Particular solutions in a notched heptagon

The vertices are A(0, 0), B(3, 0), C(4, 3), D(3, 4), E(2, 4), F(1, 2) and G(0, 3), anticlockwise. Enclose the lowest eigenvalues of the continuum −∇² with hard walls.

Bounds are rounded outwards (lower ones down, upper ones up), and the relative error ε is rounded up.

In polar coordinates about a corner, with θ = 0 on the next side and continuous across the polygon, write [ν] = J_ν(1.45r) sin νθ. If ν is a multiple of 180°/angle, this vanishes on both adjacent sides. The sum u of the terms below solves −∇²u = 1.45²u exactly, and is fitted to be small on the walls. Every fit starts from an accurate finite-element estimate of the level.

corner | angle | terms | r, θ at (2.2, 1.6) | value there
A | 90° | 3.66[2] + 0.76[4] | 2.720, 36.0° | 1.4363
B | 108.43° | 0.89[1.660] + 1.37[3.320] | 1.789, 45.0° | 0.5599
C | 116.57° | 0.99[1.544] + 0.17[3.088] | 2.280, 82.9° | 0.2728
D | 135° | 1.15[4/3] − 3.24[8/3] | 2.530, 71.6° | 0.5403
E | 116.57° | 0.67[1.544] − 6.29[3.088] | 2.408, 31.3° | −2.1245
F | 288.43° | 1.08[0.624] − 1.14[1.248] − 0.71[1.872] + 0.81[2.496] − 3.04[3.120] − 2.02[3.744] | 1.265, 206.6° | 1.2422
G | 45° | 4.88[4] | 2.608, 57.5° | −0.9280

side | u at its midpoint, corner by corner | proved bound on its size along the side
AB | −0.1981 − 0.3757 − 1.1407 − 0.0965 + 1.7933 = −0.0177 | 0.019
BC | −0.0272 + 1.6310 − 0.0292 + 0.3396 − 1.9301 = −0.0159 | 0.017
CD | −1.0356 + 0.2626 + 1.0228 − 1.2898 + 1.0404 = 0.0004 | 0.0030
DE | −1.1418 + 0.1722 + 0.1758 − 0.5007 + 1.3000 = 0.0055 | 0.0070
EF | −0.0040 + 0.2388 + 0.3520 − 0.5864 = 0.0004 | 0.0066
FG | 0.4771 − 0.3934 − 0.1677 − 1.3675 + 1.4520 = 0.0005 | 0.0096
GA | −0.6004 − 0.3213 − 0.6054 + 1.6037 − 0.0621 = 0.0145 | 0.019

On the disc of radius 1.25 about (2.2, 1.6), the angular mean of u is 0.999 J₀(1.45r), whose square integrates to 0.999²π×1.25²(J₀² + J₁²), with J₀ = 0.333 and J₁ = 0.582 at the rim. So ‖u‖ ≥ 1.48. Then ε = (wall maximum)√area/‖u‖ ≤ 0.019√11.5/1.48 ≤ 0.044, and Moler–Payne puts a level between 1.45²/(1 ± ε), in [2.01, 2.20]. It is λ₁, since finite elements prove λ₂ ≥ 3.67. Longer sums, with the wavenumber refitted, give:

terms | relative error ε | lower | upper | time
24 | 0.0097 | 2.072 | 2.114 | 0.4 s
32 | 0.0018 | 2.0891 | 2.0967 | 0.5 s
40 | 0.00090 | 2.0910 | 2.0948 | 0.5 s
48 | 0.00021 | 2.09244 | 2.09333 | 0.6 s

With one corner left out and all 40 terms placed at the others, ε is 0.66 without F (ν = 0.624), 0.0097 without B (ν = 1.660), 0.0094 without D (ν = 4/3), 0.0081 without C (ν = 1.544), 0.0055 without E (ν = 1.544), 0.00076 without G (ν = 4) and 0.00069 without A (ν = 2).

Higher levels are enclosed in the same way, and numbered by finite-element bounds on their neighbours.

level | the one before ≤ | the next ≥ | ε, 48 terms | enclosure
2 | 2.10 | 5.48 | 0.00025 | 3.7119 to 3.7139
3 | 3.72 | 7.08 | 0.00048 | 5.5688 to 5.5743
4 | 5.58 | 8.01 | 0.00047 | 7.2007 to 7.2075